Choosing moments to bound the energy of an acyclic C₁₄H₁₆ anion in the Hubbard model

The neutral parent is C₁₄H₁₆, with the SMILES [CH2]C(=C)C=C(C=CC(=C)C=C)C([CH2])=C. Its 14 carbons, numbered in that order, have one π orbital each, and the 13 bonds are 1–2–3, 4–5–6–7–8–9, 10–11, 12–13, 2–4, 5–12, 8–10 and 12–14. The Hamiltonian is H = −t Σ hᵢⱼ + U Σ nᵢ↑nᵢ↓, where hᵢⱼ = Σσ (c†ᵢσ cⱼσ + h.c.) hops along a bond. Here t = 1 and U = 4, so energies are in units of t.

E₀ is the lowest energy of this finite lattice model with 15 π electrons. Which of 12 families of constraints raise a lower bound on it most cheaply?

Bounds are rounded outwards (lower ones down, upper ones up). Unless stated otherwise, gaps and percentages come from the printed numbers.

The Hückel levels are ±2.190, ±1.893, ±1.639, ±1.135, ±0.719, ±0.361 and 0 (twice), so 15 free electrons leave an open shell, with three in the two orbitals at 0, at a total of −15.87. With the interaction, the best determinant found, with Sᶻ = 3/2, gives E₀ ≤ −2.863, and a matrix-product state of bond dimension 200 gives E₀ ≤ −4.390. Their difference, 1.527, serves as the correlation energy.

A ground state chosen with total Sᶻ = ½ makes the matrix ⟨A†B⟩ positive semidefinite for A, B in any list of operators, and has ⟨A†(Σnᵢ − 15)⟩ = ⟨A†(Sᶻ − ½)⟩ = 0, so the least ⟨H⟩ under these conditions is a lower bound. The first list has 1, cᵢσ, nᵢ, nᵢ↑nᵢ↓, cᵢ↑cᵢ↓, the spins Sᵢ and their adjoints. Averaging over the four permutations of the atoms that preserve H leaves 914 unknown moments, and the bound is −11.873. No state has the optimal moments found. They make atom 10 empty, single and double with probabilities p₀ = 0.000, p₁ = 1.000 and p₂ = 0.000, for which Cauchy–Schwarz limits √(⟨h₈,₁₀⟩² + ⟨h₁₀,₁₁⟩²) to √(8p₁)(√p₀ + √p₂) = 0.00, yet they have √(0.807² + 1.823²) = 1.99.

At atom 2 the equations of motion are
  [c₂↑, H] = −c₁↑ − c₃↑ − c₄↑ + 4n₂↓c₂↑,
  [n₂↓c₂↑, H] = 4n₂↓c₂↑ − (n₂↓c₁↑ − S⁻₂c₁↓ + c†₁↓c₂↑c₂↓) − (n₂↓c₃↑ − S⁻₂c₃↓ + c†₃↓c₂↑c₂↓) − (n₂↓c₄↑ − S⁻₂c₄↓ + c†₄↓c₂↑c₂↓).
They suggest some of these 12 candidates, each taken together with adjoints, spin-rotated images and i ↔ j:
- Hubbard operators: nᵢ↓cᵢ↑ on the 14 atoms
- bond hops: c†ᵢσ cⱼσ′ on the 13 bonds
- bond pairs: cᵢσ cⱼσ′ on the 13 bonds
- spin-dressed electrons: Sᶻᵢcⱼ↑ + S⁻ᵢcⱼ↓ on the 13 bonds
- charge-dressed electrons: nᵢcⱼ↑ on the 13 bonds
- pair-dressed holes: c†ⱼ↓cᵢ↑cᵢ↓ on the 13 bonds
- exchange operators: Sᵢ·Sⱼ on the 13 bonds
- spin twists: Sᵢ×Sⱼ on the 13 bonds
- distant charge dressings: nᵢcₖ↑ on the 16 pairs i, k two bonds apart
- distant pair dressings: c†ₖ↓cᵢ↑cᵢ↓ on the 16 pairs i, k two bonds apart
- two-site density matrices: ρ ⪰ 0 on the 13 bonds
- three-site density matrices: ρ ⪰ 0 on the 16 connected triples

Each round tries every candidate left. The table gives the share of the remaining gap that it closes, and in brackets the moments that it adds. Of those that close at least 2% and a third of the round's largest share, the best per added moment is kept. A row ends when its family is kept, and too large means over 3500 moments. We stop after four rounds. Figures for sets whose bounds aren't printed use unrounded values.

candidate | round 1 | round 2 | round 3 | round 4
Hubbard operators | 79% (404) | 67% (338)
bond hops | 76% (1564) | 63% (1520) | 12% (1520) | too large
bond pairs | 43% (608) | 26% (564) | 0% (564) | 0.1% (524)
spin-dressed electrons | 0% (980) | 42% (914) | 47% (1362)
charge-dressed electrons | 51% (942) | 23% (876) | 11% (1324) | too large
pair-dressed holes | 49% (894) | 22% (850) | 8% (1298) | too large
exchange operators | 0% (393) | 0% (393) | 0% (393) | 0% (393)
spin twists | 0% (240) | 18% (240) | 8% (240) | 5% (226)
distant charge dressings | 0% (1216) | 0.2% (1216) | 6% (1632) | too large
distant pair dressings | 1% (1156) | 4% (1156) | 4% (1636) | too large
two-site density matrices | 42% (66)
three-site density matrices | 75% (2318) | 56% (2252) | 39% (2172) | too large

round | added | moments | largest block | seconds for the kept set | E₀ ≥ | gap/correlation energy
1 | two-site density matrices | 980 | 35 | 1.1 | −8.708 | 283%
2 | Hubbard operators | 1318 | 35 | 1.6 | −5.827 | 94%
3 | spin-dressed electrons | 2680 | 46 | 8.5 | −5.152 | 50%
4 | spin twists | 2906 | 46 | 11 | −5.113 | 47%

The spin-dressed electrons work together with the two-site density matrices: they raise the bound by under 0.001 in round 1, but by 1.823 in round 2. Once the Hubbard operators are in, the gain from bond hops falls from 2.722 to 0.175. Leaving one family out of the final set multiplies its gap by 1.05 (two-site density matrices), 3.3 (Hubbard operators), 1.82 (spin-dressed electrons) and 1.05 (spin twists).

Here are some uncertified moments of the optima found, beside the symmetry-averaged trial state's. Some spin correlations are left out.

moment | round 1 | round 2 | round 4 | trial state
⟨n₁⟩ | 1.098 | 1.036 | 1.052 | 1.038
⟨n₂⟩ | 1.006 | 1.092 | 1.084 | 1.069
⟨n₄⟩ | 1.076 | 1.100 | 1.096 | 1.145
⟨n₅⟩ | 1.046 | 1.135 | 1.107 | 1.169
⟨n₆⟩ | 1.018 | 1.097 | 1.087 | 1.117
⟨n₁↑n₁↓⟩ | 0.117 | 0.072 | 0.092 | 0.081
⟨n₂↑n₂↓⟩ | 0.079 | 0.196 | 0.180 | 0.176
⟨n₄↑n₄↓⟩ | 0.107 | 0.150 | 0.162 | 0.211
⟨n₅↑n₅↓⟩ | 0.081 | 0.209 | 0.194 | 0.256
⟨n₆↑n₆↓⟩ | 0.074 | 0.160 | 0.160 | 0.201
⟨h₁₂⟩ | 1.111 | 1.044 | 0.972 | 0.925
⟨h₂₄⟩ | 1.191 | 0.950 | 0.915 | 0.890
⟨h₄₅⟩ | 1.047 | 0.985 | 1.018 | 0.985
⟨h₅₆⟩ | 1.165 | 0.979 | 0.920 | 0.949
⟨h₅,₁₂⟩ | 1.095 | 0.824 | 0.807 | 0.725
⟨S₁·S₂⟩ | – | – | −0.296 | −0.278
⟨S₂·S₄⟩ | – | – | −0.226 | −0.190
⟨S₄·S₅⟩ | – | – | −0.269 | −0.195
⟨S₅·S₆⟩ | – | – | −0.236 | −0.177

The mean occupations per one-electron orbital, each rounded on its own, are:

level | round 1 | round 2 | round 4 | trial state
−2.190 | 1.975 | 1.968 | 1.905 | 1.877
−1.893 | 1.959 | 1.950 | 1.885 | 1.849
−1.639 | 1.931 | 1.893 | 1.869 | 1.828
−1.135 | 1.974 | 1.796 | 1.813 | 1.784
−0.719 | 1.957 | 1.670 | 1.733 | 1.715
−0.361 | 1.913 | 1.527 | 1.638 | 1.713
0.000 | 1.234 | 1.097 | 1.080 | 1.000
0.361 | 0.449 | 0.880 | 0.794 | 1.019
0.719 | 0.209 | 0.526 | 0.416 | 0.397
1.135 | 0.059 | 0.273 | 0.269 | 0.267
1.639 | 0.041 | 0.143 | 0.212 | 0.221
1.893 | 0.044 | 0.099 | 0.168 | 0.180
2.190 | 0.020 | 0.080 | 0.136 | 0.150

With the multipliers checked in interval arithmetic, the families kept give −5.113 ≤ E₀ ≤ −4.390. For other values of U, here is the bracket with the first list and Hubbard operators, and the share of it that one more family closes. Families that would need 1800 moments or more in the original model are left out.

U | 1 | 2 | 8 | 16
E₀ ≤ | −12.172 | −9.093 | 2.210 | 11.928
E₀ ≥ | −12.580 | −10.022 | 0.198 | 9.828
exchange operators | 0% | 0% | 0% | 0%
spin twists | 0% | 0% | 0% | 0%
two-site density matrices | 5% | 4% | 25% | 52%